The kinetic energy of [CH₂CHCHCHO]⁻ from density matrices under an energy cap

C₄H₅O⁻ is the planar all-trans zigzag CH₂–CH–CH–CH–O, numbered 1 to 5 in that order. Its chain bonds lie in the yz plane at ±30° to +y, with the even atoms towards +z, and all its angles are 120°. It has C1–C2 = 1.38, C2–C3 = 1.43, C3–C4 = 1.41, C4–O5 = 1.26 and C–H = 1.09 Å. Ĥ is the Coulomb Hamiltonian of 6 π electrons (32 more are frozen) in 5 orbitals: π₁² π₂² π₃² of Hartree–Fock (RHF) in cc-pVDZ, and the 2 virtual π combinations closest to the STO-3G space. Its rounded integrals define a finite-basis problem, not the continuum one. Energies are in mEh, with totals counted from E(RHF) = −229.205 Eh. The Fock levels are π₁ −304 (44% on O5), π₂ −215 (38% on C2), π₃ −50 (42% on C3), π₄ 438 and π₅ 590 (32% on C3). Percentages are uncertified weights of orbitals on atoms and, below, of vectors in excitations i → a of the RHF determinant (only the largest are listed).

ψ is the lowest of 50 ¹A′ states (in Cs), and A is the kinetic energy, ½Σp² over the 6 active electrons (in Eh). Operators are projected on these states. Enclose ⟨A⟩ in ψ by semidefinite programs over the 190 elements of the one- and two-electron density matrices, given the electron number N, the spin S and an upper bound U on the energy. Bounds are rounded outwards. Widths are taken from the printed bounds; other table entries, intermediate steps and diagnostics use unrounded values.

The one-electron matrix of A has the rounded eigenvalues 0.895, 1.007, 1.524, 2.153, 2.847. Filling the unrounded ones from either end with 3 pairs gives A₋ = 6.85 ≤ A ≤ A₊ = 13.05. Shell by shell, RHF gives 2×1.425 (π₁) + 2×1.142 (π₂) + 2×1.277 (π₃) ≈ 7.69. Every state has ⟨O†O⟩ ≥ 0 for O ~ aa (D), a†a† (Q) and a†a (G), and ⟨O†O + OO†⟩ ≥ 0 for aaa (T1) and a†aa (T2). For O ~ a†a that keep its spin and spatial symmetry, the eigenstate ψ also obeys 10 Brillouin equations ⟨[Ĥ, O]⟩ = 0 (B) and, being the lowest, stability, ⟨[O†, [Ĥ, O]]⟩ ≥ 0 (St). So ⟨A⟩ lies between the extremes of A over all density matrices that pass these tests and have ⟨Ĥ⟩ ≤ U; no gap is needed. With U = −38.54, from full CI, verified dual solutions give these intervals, whose widths are in units of 0.0527, the distance from RHF's 7.6890 to the uncertified true 7.7417:
conditions | largest block | seconds | energy ≥ | ⟨A⟩ | width
D and occupations ≤ 2 | 15 | 0.28 | −1450 | [6.85, 12.80] | 110
DQ | 15 | 0.28 | −59 | [7.44, 8.22] | 15
DQG | 25 | 0.57 | −41.9 | [7.61, 7.91] | 5.7
DQG + B | 25 | 0.54 | −41.9 | [7.68, 7.85] | 3.2
DQG + T1 + T2 | 125 | 5.0 | −38.557 | [7.731, 7.752] | 0.40
DQG + T1 + T2 + B | 125 | 5.1 | −38.557 | [7.736, 7.748] | 0.23

B removes 43% of the DQG width. It cannot raise the energy bound, since the relaxed set is closed under orbital rotations. T1 and T2 take the distance from that bound to U from 3.36 to 0.017, for which a square-root law predicts a width of 0.3×√(0.017/3.36) ≈ 0.021; it is 0.021. Keeping occupations between 0 and 2, DQG + B gives [7.67, 7.89] without D, [7.64, 8.07] without Q and [7.62, 8.13] without G.

On states of this N and S, with the squares O†O sorted by O's spin, the DQG certificates read, with rounded multipliers, A − 7.61 ⪰ 0.0196(U − Ĥ) + squares, whose mean in ψ includes 36% from singlet Q, 27% from singlet G and 23% from triplet G; and 7.91 − A ⪰ 0.0242(U − Ĥ) + squares, whose mean in ψ includes 32% from singlet Q, 29% from singlet G and 19% from singlet D. DQG's extreme one-electron density matrices (uncertified) differ most in:
element | of A | at the minimum | in ψ | at the maximum
π₃–π₄ | 0.235 | −0.048 | 0.026 | 0.095
π₁–π₄ | 0.368 | −0.079 | −0.032 | 0.010
π₂–π₄ | 0.237 | −0.078 | −0.039 | −0.010
π₁–π₅ | 0.276 | −0.058 | −0.024 | 0.003
The minimum has |⟨[Ĥ, O]⟩| = 69 for the rotation of π₁ into π₄, and a violated doublet T2 condition, led by a†(π₄) a(π₅) a(π₃). The maximum has |⟨[Ĥ, O]⟩| = 56 for the rotation of π₁ into π₄, and a violated doublet T2 condition, led by a†(π₄) a(π₅) a(π₃).

Looser caps give these intervals, beside the extremes over genuine states under the same cap:
cap U | all ¹A′ states (uncertified) | DQG | DQG + B | DQG + B + St
none | – | [6.85, A₊] | [7.59, 12.68] | [7.60, 10.68]
0 (RHF) | [7.33, 8.33] | [7.32, 8.37] | [7.59, 8.17] | [7.60, 8.17]
−37.6 (CISD) | [7.67, 7.82] | [7.59, 7.93] | [7.67, 7.86] | [7.67, 7.86]
−38.54 (full CI) | [7.733, 7.750] | [7.61, 7.91] | [7.68, 7.85] | [7.68, 7.85]

Under the RHF cap, DQG + B gives a narrower interval than perfect knowledge of which density matrices belong to states would. With no cap, B and St leave 50% of DQG's interval, and B alone 82%. The RHF value, 7.68899, is first excluded by DQG + T1 + T2, and DQG + T1 + T2 + B proves that correlation in this space raises ⟨A⟩ by 0.047 to 0.060 Eh.